Certifying the spin gap of a ring of 8 sites in the Hubbard model

The eight sites have one orbital each, and the eight bonds are 1–2–…–8 and 1–8. The Hamiltonian is H = −t Σ hᵢⱼ + U Σ nᵢ↑nᵢ↓, where hᵢⱼ = Σσ (c†ᵢσ cⱼσ + h.c.) hops along a bond. Here t = 1 and U = 3, so energies are in units of t.

For eight electrons in this finite lattice model, E(S) is the lowest energy with total spin S. Which spin lies lowest, and by how much?

Bounds are rounded outwards (lower ones down, upper ones up). Gaps and percentages come from the rounded numbers.

The one-electron levels are ±2, ±1.414 (twice) and 0 (twice), so eight free electrons leave an open shell, with two in the two orbitals at 0. That level is spanned by |1⟩ − |3⟩ + |5⟩ − |7⟩ and |2⟩ − |4⟩ + |6⟩ − |8⟩, which share no site. Sites 1, 3, 5 and 7 form one sublattice, against four in the other, so Lieb's theorem gives S = 0, but not the size of the gap. The table has the first four of the five possible spins.

S | multiplets | free electrons | E(S) ≤ (numerical eigenvector)
0 | 1,764 | −9.66 | −5.466
1 | 2,352 | −9.66 | −5.210
2 | 720 | −6.83 | −3.747
3 | 63 | −4.00 | −2.013

The trial states suggest Δ = E(1) − E(0) ≈ 0.256, but a positive lower bound on Δ needs a lower bound on E(1) above −5.466. We minimize ⟨H⟩ over moments for which ⟨A†B⟩ is a positive semidefinite matrix, and verify the dual solution in interval arithmetic. The sector enters as ⟨A†Z⟩ = 0 for Z = Σnᵢ − 8 and the total Sᶻ − S and S⁺, which annihilate a multiplet's top state. Moments are averaged over particle–hole conjugation and the 16 permutations of the sites that preserve H. Rung 0 draws A and B from 1, cᵢσ, nᵢ, nᵢ↑nᵢ↓, cᵢ↑cᵢ↓ and the spins Sᵢ, and each later rung adds a family, all together with adjoints, spin-rotated images and i ↔ j.

rung | added | moments | seconds | E(0) ≥ | E(1) ≥ | Δ ≥ | Δ ≤
0 | – | 19 and 30 | 0.05 | −9.657 | −9.657 | −4.191 | 4.447
1 | nᵢ↓cᵢ↑ on the 8 sites | 23 and 38 | 0.05 | −6.176 | −5.694 | −0.228 | 0.966
2 | Sᶻᵢcⱼ↑ + S⁻ᵢcⱼ↓ on the 8 bonds | 34 and 62 | 0.07 | −5.739 | −5.466 | 0.000 | 0.529
3 | Sᶻᵢcₖ↑ + S⁻ᵢcₖ↓ on the 8 pairs i, k two bonds apart | 52 and 99 | 0.1 | −5.659 | −5.422 | 0.044 | 0.449
4 | c†c and cc on all 28 pairs (the D, Q and G conditions) | 99 and 204 | 0.3 | −5.596 | −5.348 | 0.118 | 0.386
5 | c†ⱼ↓cᵢ↑cᵢ↓ on the 8 bonds | 116 and 241 | 0.4 | −5.582 | −5.339 | 0.127 | 0.372
6 | nᵢcⱼ↑ on the 8 bonds | 138 and 288 | 0.6 | −5.555 | −5.319 | 0.147 | 0.345
7 | the spin-½ parts of c†cc, one factor per site, on the 8 connected triples | 228 and 478 | 1.5 | −5.530 | −5.280 | 0.186 | 0.320

Rung 3 is the first to prove Δ > 0 at these digits, and the last bracket is 52% as wide as the expected gap. For the other spins, rung 1 without the condition on S⁺ gives E(S) ≥ −4.292 for all S ≥ 2. So the ground state is a singlet, and these bounds put every other spin at least 0.186 higher. Here the sectors are small enough for verified Cholesky factorizations of H − E. With the numerical eigenvectors they give −5.4667 ≤ E(0) ≤ −5.4666 and −5.2104 ≤ E(1) ≤ −5.2103, so 0.2562 ≤ Δ ≤ 0.2564. The differences of each rung's two lower bounds, 0.482, 0.273, 0.237, 0.248, 0.243, 0.236 and 0.250 from rung 1 on, are only estimates. At rung 7, a rotation-invariant mixture with only ⟨S²⟩ ≥ 2 has 228 moments and gives E(1) ≥ −5.400, a loss of 0.120. Keeping Sᶻ = 1 but dropping the condition on S⁺ gives −5.280, with no loss at these digits.

Some uncertified moments at rung 7, beside the symmetry-averaged trial states', are:

moment | S = 0, optimum | S = 0, trial | S = 1, optimum | S = 1, trial
⟨Sᶻ₁⟩ | 0.000 | 0.000 | 0.125 | 0.125
⟨h₁₂⟩ | 1.046 | 1.049 | 1.038 | 1.045
electrons per orbital at −2.000 | 1.885 | 1.893 | 1.895 | 1.894
electrons per orbital at −1.414 | 1.855 | 1.852 | 1.835 | 1.846
electrons per orbital at 0.000 | 1.000 | 1.000 | 1.000 | 1.000
electrons per orbital at 1.414 | 0.145 | 0.148 | 0.165 | 0.154

For other values of U the first rungs give these lower bounds on Δ.

U | E(0) ≤ | E(1) ≤ | difference | rung 1 | rung 2 | rung 3 | rung 4 | rung 5 | rung 6 | rung 7
−8 | −34.666 | −29.492 | 5.174 | 3.789 | 4.241 | 4.386 | 4.683 | 4.806 | 4.887 | 4.995
−2 | −14.568 | −13.826 | 0.742 | 0.457 | 0.525 | 0.566 | 0.690 | 0.698 | 0.709 | 0.724
1 | −7.952 | −7.901 | 0.051 | −0.034 | −0.002 | 0.010 | 0.035 | 0.037 | 0.041 | 0.044
2 | −6.568 | −6.409 | 0.159 | −0.124 | 0.001 | 0.030 | 0.092 | 0.098 | 0.110 | 0.129
4 | −4.603 | −4.299 | 0.304 | −0.305 | −0.011 | 0.051 | 0.112 | 0.126 | 0.152 | 0.201
8 | −2.666 | −2.426 | 0.240 | −0.338 | −0.048 | 0.042 | 0.056 | 0.069 | 0.096 | 0.131
16 | −1.391 | −1.263 | 0.128 | −0.184 | −0.053 | 0.031 | 0.035 | 0.037 | 0.044 | 0.059